Frustration among eleven commuting Pauli strings on five qubits

Each site has a spin ½ with Pauli matrices X, Y, Z, and a string is a product of these. Using the relations among its commuting terms, find the lowest eigenvalue E₀ of
  (a) H = −Y₁Y₂Y₃ + Z₁X₂Y₄ − Z₁Z₃Z₅ + Z₂Z₃Z₄ + Y₂X₄Z₅ + Y₃Y₄Y₅ − Y₁X₂X₃Z₄ + X₁Z₂Y₃Y₄ − Z₁X₂Y₃Y₅ + Y₁Y₃X₄Z₅ + X₂Z₃Y₄Z₅
  (b) H = −Y₁Y₂Y₄ − 2Z₁X₂Y₅ + 2Z₁Z₃X₄ + 2Y₁X₃Z₅ + 2X₁Z₄X₅ + X₂X₃Z₄ − Y₂Z₃X₅ − 2Z₂X₄Z₅ − 2Z₁X₂Y₃Y₄ − 2X₁X₂X₃X₅ − 2Z₁X₃Z₄Y₅
  (c) H = −X₁Y₂X₄ + 2Z₁Z₂X₅ − X₁Y₃Z₅ − 2Y₁Z₄Y₅ − Z₂Y₃Z₄ − Y₂Z₃Y₅ + X₂Y₄Z₅ − X₃X₄X₅ − Z₁Z₂X₃X₄ + Z₁Y₃Z₄X₅ − 2X₂X₃Z₄Y₅
  (d) H = 2Y₁Z₂X₃ + 2X₁Y₂Y₄ − 2Z₁X₂X₅ − X₁Y₃Z₅ + 2Y₁X₄Y₅ + 2X₂Y₃X₄ + Z₂Z₄Z₅ − Y₁Y₂Z₃X₄ − Y₁X₃Z₄Z₅ + 2Z₁Y₃X₄X₅ − Y₂Y₃Y₄Z₅

(a) Give each string the sign that H favours: g₁ = Y₁Y₂Y₃, g₂ = −Z₁X₂Y₄, g₃ = Z₁Z₃Z₅, g₄ = −Z₂Z₃Z₄, g₅ = −Y₂X₄Z₅, g₆ = −Y₃Y₄Y₅, g₇ = Y₁X₂X₃Z₄, g₈ = −X₁Z₂Y₃Y₄, g₉ = Z₁X₂Y₃Y₅, g₁₀ = −Y₁Y₃X₄Z₅, g₁₁ = −X₂Z₃Y₄Z₅. With the projectors uₖ = (1 − gₖ)/2,
  H = −11 + 2u₁ + 2u₂ + 2u₃ + 2u₄ + 2u₅ + 2u₆ + 2u₇ + 2u₈ + 2u₉ + 2u₁₀ + 2u₁₁.

Where a product is −1, at least one factor is −1. Among the frustrated products are
  g₄g₅g₁₁ = (X₂Z₃Y₄Z₅)(−X₂Z₃Y₄Z₅) = −1, so u₄ + u₅ + u₁₁ ≥ 1
  g₇g₁₀g₁₁ = (X₂Z₃Y₄Z₅)(−X₂Z₃Y₄Z₅) = −1, so u₇ + u₁₀ + u₁₁ ≥ 1
  g₃g₄g₈g₁₀ = (−Z₁Z₂Z₄Z₅)(−X₁Z₂Y₃Y₄)(−Y₁Y₃X₄Z₅) = (Y₁Y₃X₄Z₅)(−Y₁Y₃X₄Z₅) = −1, so u₃ + u₄ + u₈ + u₁₀ ≥ 1
  g₃g₅g₇g₈ = (−Z₁Y₂Z₃X₄)(Y₁X₂X₃Z₄)(−X₁Z₂Y₃Y₄) = (X₁Z₂Y₃Y₄)(−X₁Z₂Y₃Y₄) = −1, so u₃ + u₅ + u₇ + u₈ ≥ 1
With weights 1, 1, 1 and 1 they add up to 2u₃ + 2u₄ + 2u₅ + 2u₇ + 2u₈ + 2u₁₀ + 2u₁₁ ≥ 4. No coefficient exceeds H's, so E₀ ≥ −11 + 4 = −7.

The strings g₁, g₂, g₃, g₄ and g₆ are independent, so some state has g₁ = g₂ = g₃ = g₄ = g₆ = 1. In it
  g₅ = −g₂g₃g₄ = −1
  g₇ = g₁g₄ = 1
  g₈ = g₁g₂ = 1
  g₉ = g₂g₆ = 1
  g₁₀ = −g₁g₂g₃g₄ = −1
  g₁₁ = g₂g₃ = 1
It pays for g₅ and g₁₀, and has energy −11 + 2 + 2 = −7. The bounds meet, so E₀ = −7.

(b) Let g₁ = Y₁Y₂Y₄, g₂ = Z₁X₂Y₅, g₃ = −Z₁Z₃X₄, g₄ = −Y₁X₃Z₅, g₅ = −X₁Z₄X₅, g₆ = −X₂X₃Z₄, g₇ = Y₂Z₃X₅, g₈ = Z₂X₄Z₅, g₉ = Z₁X₂Y₃Y₄, g₁₀ = X₁X₂X₃X₅, g₁₁ = Z₁X₃Z₄Y₅. Then
  H = −19 + 2u₁ + 4u₂ + 4u₃ + 4u₄ + 4u₅ + 2u₆ + 2u₇ + 4u₈ + 4u₉ + 4u₁₀ + 4u₁₁.

Among the frustrated products are
  g₂g₄g₁₀ = (−X₁X₂X₃X₅)(X₁X₂X₃X₅) = −1, so u₂ + u₄ + u₁₀ ≥ 1
  g₂g₆g₁₁ = (−Z₁X₃Z₄Y₅)(Z₁X₃Z₄Y₅) = −1, so u₂ + u₆ + u₁₁ ≥ 1
With weights 2 and 2 they add up to 4u₂ + 2u₄ + 2u₆ + 2u₁₀ + 2u₁₁ ≥ 4, so E₀ ≥ −19 + 4 = −15.

The strings g₁, g₂, g₃, g₄ and g₅ are independent, so some state has g₁ = g₃ = g₄ = g₅ = 1, g₂ = −1. In it
  g₆ = −g₂g₄g₅ = 1
  g₇ = g₁g₃g₅ = 1
  g₈ = −g₁g₂g₅ = 1
  g₉ = −g₂g₃g₄g₅ = 1
  g₁₀ = −g₂g₄ = 1
  g₁₁ = g₄g₅ = 1
It pays for g₂, and has energy −19 + 4 = −15. The bounds meet, so E₀ = −15.

(c) Let g₁ = X₁Y₂X₄, g₂ = −Z₁Z₂X₅, g₃ = X₁Y₃Z₅, g₄ = Y₁Z₄Y₅, g₅ = Z₂Y₃Z₄, g₆ = Y₂Z₃Y₅, g₇ = −X₂Y₄Z₅, g₈ = X₃X₄X₅, g₉ = Z₁Z₂X₃X₄, g₁₀ = −Z₁Y₃Z₄X₅, g₁₁ = X₂X₃Z₄Y₅. Then
  H = −14 + 2u₁ + 4u₂ + 2u₃ + 4u₄ + 2u₅ + 2u₆ + 2u₇ + 2u₈ + 2u₉ + 2u₁₀ + 4u₁₁.

Among the frustrated products are
  g₂g₈g₉ = (−Z₁Z₂X₃X₄)(Z₁Z₂X₃X₄) = −1, so u₂ + u₈ + u₉ ≥ 1
  g₃g₄g₁₀ = (Z₁Y₃Z₄X₅)(−Z₁Y₃Z₄X₅) = −1, so u₃ + u₄ + u₁₀ ≥ 1
With weights 2 and 2 they add up to 2u₂ + 2u₃ + 2u₄ + 2u₈ + 2u₉ + 2u₁₀ ≥ 4, so E₀ ≥ −14 + 4 = −10.

The strings g₁, g₂, g₃, g₄ and g₆ are independent, so some state has g₁ = g₂ = g₄ = g₆ = 1, g₃ = −1. In it
  g₅ = −g₂g₃g₄ = 1
  g₇ = g₁g₂g₄ = 1
  g₈ = g₁g₃g₆ = −1
  g₉ = −g₁g₂g₃g₆ = 1
  g₁₀ = −g₃g₄ = 1
  g₁₁ = −g₂g₃g₄g₆ = 1
It pays for g₃ and g₈, and has energy −14 + 2 + 2 = −10. The bounds meet, so E₀ = −10.

(d) Let g₁ = −Y₁Z₂X₃, g₂ = −X₁Y₂Y₄, g₃ = Z₁X₂X₅, g₄ = X₁Y₃Z₅, g₅ = −Y₁X₄Y₅, g₆ = −X₂Y₃X₄, g₇ = −Z₂Z₄Z₅, g₈ = Y₁Y₂Z₃X₄, g₉ = Y₁X₃Z₄Z₅, g₁₀ = −Z₁Y₃X₄X₅, g₁₁ = Y₂Y₃Y₄Z₅. Then
  H = −17 + 4u₁ + 4u₂ + 4u₃ + 2u₄ + 4u₅ + 4u₆ + 2u₇ + 2u₈ + 2u₉ + 4u₁₀ + 2u₁₁.

Among the frustrated products are
  g₁g₆g₈ = (−Y₁Y₂Z₃X₄)(Y₁Y₂Z₃X₄) = −1, so u₁ + u₆ + u₈ ≥ 1
  g₂g₄g₁₁ = (−Y₂Y₃Y₄Z₅)(Y₂Y₃Y₄Z₅) = −1, so u₂ + u₄ + u₁₁ ≥ 1
With weights 2 and 2 they add up to 2u₁ + 2u₂ + 2u₄ + 2u₆ + 2u₈ + 2u₁₁ ≥ 4, so E₀ ≥ −17 + 4 = −13.

The strings g₁, g₂, g₃, g₄ and g₅ are independent, so some state has g₁ = g₂ = g₃ = g₄ = g₅ = 1. In it
  g₆ = g₃g₄g₅ = 1
  g₇ = g₂g₃g₅ = 1
  g₈ = −g₁g₃g₄g₅ = −1
  g₉ = g₁g₂g₃g₅ = 1
  g₁₀ = g₄g₅ = 1
  g₁₁ = −g₂g₄ = −1
It pays for g₈ and g₁₁, and has energy −17 + 2 + 2 = −13. The bounds meet, so E₀ = −13.